Temple and Schur bounds for Cr₂V₂ as an open chain of 4

Sites 1, 4 are Cr³⁺ (s = 3/2); sites 2, 3 are V⁴⁺ (s = 1/2). H = Σ J Sᵢ·Sⱼ over 3 bonds (model values, cm⁻¹):
J = 20 on 2–3, 3–4
J = 15 on 1–2
Bound E(S), the lowest energy of total spin S, and find the ground state's spin.

Bounds are rounded outwards (lower ones down, upper ones up), and the squared elements w and the terms of Schur's sum are rounded up. Errors and differences come from the printed numbers.

With S(…) summing spins, H is H₀ = 15 S₁·S₂ + 20 S₃·S₄ plus V = 20 S₂·S₃. If S(1,2) and S(3,4) have spins a and b, H₀ has Kambe's levels ε = 7.5 a(a+1) + 10 b(b+1) − 78.75. Also 20 S₂·S₃ ≥ −20×(1/2)×(1/2 + 1) = −15.

By Weyl, a sector's nth level is at least its nth ε − 15; ρ is this bound for n = 2. Its first Kambe state has ⟨H⟩ = η ≥ E, where each bond of V adds J × projection factors × the dot product of the groups it joins. V's squared elements w to other states follow from 6j symbols, and only nonzero ones are listed. Temple gives E ≥ η − Σw/(ρ − η) if η < ρ. The Schur complement gives E ≥ L if L < ρ and Σ w/(ε − 15 − L) ≤ η − L.

S = 1, 4 multiplets: (a, b) = (1, 1) at ε = −43.75, (2, 1) at −13.75, (1, 2) at −3.75, (2, 2) at 26.25.
  η = −43.75 + 20×(−1/4)×(−1/4)×(−1) = −45, and ρ = −28.75.
  To (2, 1) at −13.75: w = 20²×5/256 = 7.8125
  To (1, 2) at −3.75: w = 20²×5/256 = 7.8125
  To (2, 2) at 26.25: w = 20²×45/256 < 70.32
  Temple: E ≥ −45 − 85.945/16.25 ≥ −50.29.
  Schur: L = −46.92 works, as 7.8125/18.17 + 7.8125/28.17 + 70.32/58.17 ≤ 0.43 + 0.278 + 1.209 = 1.917 ≤ 1.92.

S = 0, 2 multiplets: (a, b) = (1, 1) at ε = −43.75, (2, 2) at 26.25.
  η = −43.75 + 20×(−1/4)×(−1/4)×(−2) = −46.25, and ρ = 11.25.
  To (2, 2) at 26.25: w = 20²×15/64 = 93.75
  Temple: E ≥ −46.25 − 93.75/57.5 ≥ −47.89.
  Schur: L = −47.84 works, as 93.75/59.09 ≤ 1.587 ≤ 1.59.

S = 2, 4 multiplets: (a, b) = (1, 1) at ε = −43.75, (2, 1) at −13.75, (1, 2) at −3.75, (2, 2) at 26.25.
  η = −43.75 + 20×(−1/4)×(−1/4) = −42.5, and ρ = −28.75.
  To (2, 1) at −13.75: w = 20²×9/256 < 14.07
  To (1, 2) at −3.75: w = 20²×9/256 < 14.07
  To (2, 2) at 26.25: w = 20²×21/256 < 32.82
  Temple: E ≥ −42.5 − 60.96/13.75 ≥ −46.94.
  Schur: L = −44.53 works, as 14.07/15.78 + 14.07/25.78 + 32.82/55.78 ≤ 0.892 + 0.546 + 0.589 = 2.027 ≤ 2.03.

Diagonalization certifies −46.599 ≤ E(1) ≤ −46.598. Errors from that upper end, relative to η − E ≈ −45 + 46.598 = 1.598, with Schur and Ritz keeping the lowest Kambe states exactly:
  Weyl: ≥ −58.75 (760%)
  Temple: ≥ −50.29 (231%)
  1 state: ≥ −46.92 (20%), ≤ −45 (100%)
  2 states: ≥ −46.82 (14%), ≤ −45.22 (86%)
  3 states: ≥ −46.78 (11%), ≤ −45.40 (75%)

For other spins Weyl gives E(3) ≥ −28.75 from (2, 1), E(4) ≥ 11.25 from (2, 2). That leaves S = 0 and 1 open. With every sector diagonalized, E(0) ≤ −47.661 and any other spin has E ≥ −46.599, so 0 is lowest, by at least 1.062 cm⁻¹.